LiH₂⁴⁺ as a nearly isosceles triangle: a lower bound from the local energy of a combination of Slater functions

An electron moves around these fixed nuclei, with positions (x, y, z) in bohr:
  1: charge 3 at (0.1, 0.1, 0)
  2: charge 1 at (−1.6, −0.6, 0)
  3: charge 1 at (0, −1.5, 0)
E is the ground-state energy. In atomic units, without the constant repulsion between the nuclei, H = −∇²/2 + V, where V is the sum over the nuclei of −(charge)/(distance from the nucleus). Write Δ for ∇².
A variational calculation with many Gaussians gives E ≈ −5.679 (computed). The task is to prove a lower bound without a basis set.

Terms that are alike share a coefficient, and are written as sums:
  Σ is over all the nuclei
  Σ_A is over nucleus 1
  Σ_C is over nucleus 3
  Σ_K is over the pair (1, 3), 1.6 apart
  Σ_L is over the pair (1, 2), 1.8 apart
  Σ_M is over the pair (2, 3), 1.8 apart
  Σ_T is over the triple (1, 2, 3)
Inside a sum, a, b and d are the electron's distances from the first, second and third nucleus. So |∇a| = 1 and Δa = 2/a, and c = ∇a·∇b is the cosine of the angle between the directions to the two nuclei. Also r² = x² + y² + z².

For a positive function P, which may have cusps but no kink across a surface, the local energy of φ = P is
  W = Hφ/φ = V − ΔP/(2P).
For any state ψ, integration by parts gives ⟨ψ|H − W|ψ⟩ = ∫|∇ψ − ψ∇φ/φ|²/2 ≥ 0, so E ≥ inf W (Barta's inequality). If P is a linear combination of fixed functions, W ≥ a given bound is one linear constraint on the coefficients for each point, so the best bound comes from linear programs, and needs no integrals. Only a few constraints are active. Adding a multiple of f to P changes W at the rate ((V − W)f − Δf/2)/P. The sum of these rates, weighted by the active constraints' Lagrange multipliers, is the rate at which the best bound starts to change, so it gives the coefficient's sign. The exception is an f that outgrows P far away, as a negative coefficient would then make P negative. Limits are for ε → 0⁺. Where W diverges, the constraint is that its leading coefficient is not negative, and the rates are those of that coefficient. The rates use the printed coefficients. Multipliers and optimized values are only computed. The multipliers add up to 1, apart from those where W diverges, and negligible ones are left out. “Proved” means that P > 0 and W ≥ the bound were verified for all configurations by interval arithmetic on boxes, with 1/r as a coordinate far away, and with each pole bounded through its coefficient. Proved bounds are rounded down, and the gaps and their percentages come from the bounds and E as printed.

Far away, W tends to −k²/2 if P falls off as exp(−kr), so the bound can only approach E if k ≤ √(−2E) ≈ 3.37. Start with equal orbitals on all the nuclei, P = Σ(exp(−3a)). At a nucleus, W has a pole with coefficient 3/P minus the charge. For one nucleus of each kind:
  nucleus 1: P ≈ 1.012, coefficient −0.036
  nucleus 2: P ≈ 1.008, coefficient 1.976
  nucleus 3: P ≈ 1.012, coefficient 1.964
A negative pole leaves W unbounded below, so this gives no bound.

Each new term comes from a scan of simple ones, with exponents and constants sized from the variational calculation. Every candidate in turn is added, with all the coefficients roughly optimized, and is set aside if that fails or makes them very large. One of the rest is picked by how close its bound comes to the computed E, with a penalty for a long formula. The other candidates shown are sampled afterwards, favouring those that gain, but leaving out any that beat it or nearly tie. Pairs of the candidates shown are tried too, though some may be skipped. A pair is kept only if it looks clearly better than those tried that include the term picked and have no tiny coefficient. The search also tries dropping a term that it added earlier. These tries are reported only when they are adopted.

Round 1. About 130 candidates are tried for a term βf, including these:
  f = Σ_L(exp(−3a)/(1 + b)), Δf = Σ_L((−6/(a(1 + b)) + 9/(1 + b) − 2/(b(1 + b)²) + 6c/(1 + b)² + 2/(1 + b)³) exp(−3a)).
  f = Σ_K((a − b)² exp(−1.5a − 1.5b)), Δf = Σ_K((4(a − b)/a − 3(a − b)²/a − 4(a − b)/b − 3(a − b)²/b + 4(1 − c) + 4.5(1 + c)(a − b)²) exp(−1.5a − 1.5b)).
  f = exp(−4√(0.2 + r²)), Δf = (16r²/(0.2 + r²) + 4r²/((0.2 + r²)√(0.2 + r²)) − 12/√(0.2 + r²)) exp(−4√(0.2 + r²)).
  f = y exp(−4√(0.2 + r²)), Δf = (16r²y/(0.2 + r²) + 4r²y/((0.2 + r²)√(0.2 + r²)) − 20y/√(0.2 + r²)) exp(−4√(0.2 + r²)).
  f = Σ_L(exp(−3a)/(0.5 + b)), Δf = Σ_L((−6/(a(0.5 + b)) + 9/(0.5 + b) − 2/(b(0.5 + b)²) + 6c/(0.5 + b)² + 2/(0.5 + b)³) exp(−3a)).
  f = Σ_L(ab exp(−2a − 2b)), Δf = Σ_L((2a/b + 2b/a − 8a − 8b + 2c + 8ab − 4ac − 4bc + 8abc) exp(−2a − 2b)).
  f = Σ_M((a + b) exp(−1.5a − 1.5b)), Δf = Σ_M((2/a + 2/b − 12 − 3a/b − 3b/a + 4.5a + 4.5b − 6c + 4.5ac + 4.5bc) exp(−1.5a − 1.5b)). It outgrows P far away, so β ≥ 0.
With all the coefficients optimized again:
  f | best β | bound
  Σ_L(exp(−3a)/(1 + b)) | no bound
  Σ_K((a − b)² exp(−1.5a − 1.5b)) | −0.62 | −6.7
  exp(−4√(0.2 + r²)) | −0.080 | −6.8
  y exp(−4√(0.2 + r²)) | −0.80 | −6.6
  Σ_L(exp(−3a)/(0.5 + b)) | no bound
  Σ_L(ab exp(−2a − 2b)) | −0.79 | −7.2
  Σ_M((a + b) exp(−1.5a − 1.5b)) | no bound
Keep y exp(−4√(0.2 + r²)), so that P = Σ(exp(−3a)) + βy exp(−4√(0.2 + r²)).
With β = −0.8, E ≥ −6.64 is proved, which leaves a gap of 0.96 to the computed E.
At the optimum, the active constraints are:
  (1) (−0.36, 0.29, 0), 0.50 from nucleus 1: multiplier 1
  (2) (0.1 + ε, 0.1, 0), on nucleus 1: the coefficient of 1/ε in W, multiplier 20

Round 2. About 130 candidates are tried for a term γf, including these:
  f = Σ_K((a − b) exp(−3a)), Δf = Σ_K((2/a − 2/b − 12 + 6b/a + 9a − 9b + 6c) exp(−3a)).
  f = Σ_L((a + b)² exp(−1.5a − 1.5b)), Δf = Σ_L((4(a + b)/a − 3(a + b)²/a + 4(a + b)/b − 3(a + b)²/b + 4(1 + c) − 12(1 + c)(a + b) + 4.5(1 + c)(a + b)²) exp(−1.5a − 1.5b)). It outgrows P far away, so γ ≥ 0.
  f = Σ_C(exp(−4a)), Δf = Σ_C((16 − 8/a) exp(−4a)).
  f = Σ_A(exp(−3a)), Δf = Σ_A((9 − 6/a) exp(−3a)).
  f = Σ_L(exp(−0.6a − 2.4b)), Δf = Σ_L((−1.2/a − 4.8/b + 0.36(17 + 8c)) exp(−0.6a − 2.4b)).
With all the coefficients optimized again:
  f | rates at (1), (2) | weighted sum | best γ | bound
  Σ_K((a − b) exp(−3a)) | −1.4, −1.0 | −21 | −0.013 | −6.43
  Σ_L((a + b)² exp(−1.5a − 1.5b)) | 0.78, −0.55 | −10 | no gain (meaning under about 1% of what is left to gain)
  Σ_C(exp(−4a)) | −0.019, −0.0049 | −0.12 | −0.66 | −6.55
  Σ_A(exp(−3a)) | 0.95, −0.00023 | 0.95 | 4.9 | −6.17
  Σ_L(exp(−0.6a − 2.4b)) | −0.010, −0.029 | −0.59 | −0.16 | −6.54
Keep Σ_A(exp(−3a)), so that P = Σ(exp(−3a)) + βy exp(−4√(0.2 + r²)) + γ Σ_A(exp(−3a)).
With γ = 5 and β = −3, E ≥ −6.18 is proved, which leaves a gap of 0.50.
At the optimum, the active constraints are:
  (1) (−0.66, −0.75, 0), 0.95 from nucleus 2: multiplier 0.68
  (2) (−0.38, 0.28, 0), 0.51 from nucleus 1: multiplier 0.32

Round 3. About 130 candidates are tried for a term δf, including these:
  f = Σ_M(exp(−3b)/(0.5 + a)), Δf = Σ_M((−6/(b(0.5 + a)) + 9/(0.5 + a) − 2/(a(0.5 + a)²) + 6c/(0.5 + a)² + 2/(0.5 + a)³) exp(−3b)).
  f = Σ_T(exp(−a − b − d)).
  f = Σ_K((b² − a²) exp(−4b)), Δf = Σ_K((8a²/b − 24b − 16a² + 16ac + 16b²) exp(−4b)).
  f = Σ_L(exp(−3a − 1.5b)), Δf = Σ_L((−6/a − 3/b + 11.25 + 9c) exp(−3a − 1.5b)).
  f = Σ_M((b² − a²) exp(−4b)), Δf = Σ_M((8a²/b − 24b − 16a² + 16ac + 16b²) exp(−4b)).
  f = Σ_K(exp(−3a − 1.5b)), Δf = Σ_K((−6/a − 3/b + 11.25 + 9c) exp(−3a − 1.5b)).
With all the coefficients optimized again:
  f | rates at (1), (2) | weighted sum | best δ | bound
  Σ_M(exp(−3b)/(0.5 + a)) | 0.19, −0.0073 | 0.13 | 0.20 | −6.15
  Σ_T(exp(−a − b − d)) | 0.59, 0.0067 | 0.40 | 2.7 | −5.95
  Σ_K((b² − a²) exp(−4b)) | 0.55, −0.0045 | 0.37 | 0.23 | −6.15
  Σ_L(exp(−3a − 1.5b)) | 0.059, 0.051 | 0.056 | 4.8 | −6.00
  Σ_M((b² − a²) exp(−4b)) | 0.76, 0.0015 | 0.52 | 0.18 | −6.14
  Σ_K(exp(−3a − 1.5b)) | 0.0116, −0.0256 | −0.00030 | no gain
Keep Σ_T(exp(−a − b − d)), so that P = Σ(exp(−3a)) + βy exp(−4√(0.2 + r²)) + γ Σ_A(exp(−3a)) + δ Σ_T(exp(−a − b − d)).
With δ = 3, γ = 18 and β = −5.2, E ≥ −5.96 is proved, which leaves a gap of 0.28.
At the optimum, the active constraints are:
  (1) (−0.38, 0.2, 0), 0.49 from nucleus 1: multiplier 0.71
  (2) (0.19, −0.87, 0), 0.66 from nucleus 3: multiplier 0.29
  (3) (0.1 + ε, 0.1, 0), on nucleus 1: the coefficient of 1/ε in W, multiplier 6.5

Round 4. So far k = 3. Try other values in P = Σ(exp(−ka)) + βy exp(−4√(0.2 + r²)) + γ Σ_A(exp(−ka)) + δ Σ_T(exp(−ka/3 − kb/3 − kd/3)), with k/3 rounded up to two digits, optimizing the coefficients for each:
  k = 2.4: −13.462
  k = 2.6: −10.882
  k = 2.9: −7.373
  k = 3: −5.952
  k = 3.1: set aside (meaning that the optimization failed, or made a coefficient far larger)
  k = 3.3: set aside
So k stays at 3.

Round 5. About 130 candidates are tried for a term ηf, including these:
  f = Σ_K((a + b)² exp(−1.5a − 1.5b)), Δf = Σ_K((4(a + b)/a − 3(a + b)²/a + 4(a + b)/b − 3(a + b)²/b + 4(1 + c) − 12(1 + c)(a + b) + 4.5(1 + c)(a + b)²) exp(−1.5a − 1.5b)). It outgrows P far away, so η ≥ 0.
  f = Σ_A(a exp(−4a)), Δf = Σ_A((2/a − 16 + 16a) exp(−4a)).
  f = Σ_A(exp(−3a)/(0.5 + a)), Δf = Σ_A((−6/(a(0.5 + a)) + 9/(0.5 + a) − 2/(a(0.5 + a)²) + 6/(0.5 + a)² + 2/(0.5 + a)³) exp(−3a)).
  f = Σ_L(exp(−0.6a − 2.4b)).
With all the coefficients optimized again:
  f | rates at (1), (2), (3) | weighted sum | best η | bound
  Σ_K((a + b)² exp(−1.5a − 1.5b)) | 0.0084, 0.27, −0.034 | −0.14 | no gain
  Σ_A(a exp(−4a)) | 0.043, −0.00058, −0.053 | −0.31 | −2.0 | −5.873
  Σ_A(exp(−3a)/(0.5 + a)) | −0.095, −0.066, 0.21 | 1.3 | 0.50 | −5.876
  Σ_L(exp(−0.6a − 2.4b)) | −0.0031, −0.0036, −0.0015 | −0.013 | no gain
Keep Σ_A(a exp(−4a)), so that P = Σ(exp(−3a)) + βy exp(−4√(0.2 + r²)) + γ Σ_A(exp(−3a)) + δ Σ_T(exp(−a − b − d)) + η Σ_A(a exp(−4a)).
With η = −2, δ = 30, γ = 80 and β = −9, E ≥ −5.876 is proved, which leaves a gap of 0.20.
At the optimum, the active constraints are:
  (1) (−0.16, 0.03, 0), 0.27 from nucleus 1: multiplier 0.63
  (2) (−0.05, −0.01, 0), 0.19 from nucleus 1: multiplier 0.22
  (3) (0.34, −0.92, 0), 0.67 from nucleus 3: multiplier 0.15

Round 6. About 130 candidates are tried for a term ζf, including these:
  f = Σ_M(exp(−1.5a − 1.5b)), Δf = Σ_M((−3/a − 3/b + 4.5 + 4.5c) exp(−1.5a − 1.5b)).
  f = Σ_L(exp(−1.5a − 3b)), Δf = Σ_L((−3/a − 6/b + 11.25 + 9c) exp(−1.5a − 3b)).
  f = Σ_L(exp(−3a)/(1 + b)).
  f = Σ_A(a² exp(−3a)), Δf = Σ_A((6 − 18a + 9a²) exp(−3a)). It outgrows P far away, so ζ ≥ 0.
  f = Σ_K(ab exp(−2a − 2b)), Δf = Σ_K((2a/b + 2b/a − 8a − 8b + 2c + 8ab − 4ac − 4bc + 8abc) exp(−2a − 2b)).
  f = Σ_M(exp(−2a − 2b)), Δf = Σ_M((−4/a − 4/b + 8 + 8c) exp(−2a − 2b)).
  f = Σ_K(exp(−5a − 5b)), Δf = Σ_K((−10/a − 10/b + 50 + 50c) exp(−5a − 5b)).
With all the coefficients optimized again:
  f | rates at (1), (2), (3) | weighted sum | best ζ | bound
  Σ_M(exp(−1.5a − 1.5b)) | −0.0019, −0.0024, 0.0040 | −0.0011 | −5.5 | −5.865
  Σ_L(exp(−1.5a − 3b)) | −0.000040, −0.00032, −0.00043 | −0.00016 | no gain
  Σ_L(exp(−3a)/(1 + b)) | 0.0063, 0.0058, −0.0031 | 0.0048 | 20 | −5.823
  Σ_A(a² exp(−3a)) | −0.017, −0.023, 0.025 | −0.012 | no gain
  Σ_K(ab exp(−2a − 2b)) | −0.00232, −0.00476, 0.0204 | 0.00055 | no gain
  Σ_M(exp(−2a − 2b)) | −0.00050, −0.00056, −0.00050 | −0.00051 | −17 | −5.864
  Σ_K(exp(−5a − 5b)) | −0.000019, 0.000038, 0.00026 | 0.000035 | 110 | −5.871
Keep Σ_L(exp(−3a)/(1 + b)), so that P = Σ(exp(−3a)) + βy exp(−4√(0.2 + r²)) + γ Σ_A(exp(−3a)) + δ Σ_T(exp(−a − b − d)) + η Σ_A(a exp(−4a)) + ζ Σ_L(exp(−3a)/(1 + b)).
With ζ = 20, η = −5, δ = 40, γ = 87 and β = −13, E ≥ −5.824 is proved, which leaves a gap of 0.15.

In all, P = Σ(exp(−3a)) − 13y exp(−4√(0.2 + r²)) + 87 Σ_A(exp(−3a)) + 40 Σ_T(exp(−a − b − d)) − 5 Σ_A(a exp(−4a)) + 20 Σ_L(exp(−3a)/(1 + b))
gives E ≥ −5.824. The gap is 2.6% of the binding energy, −E.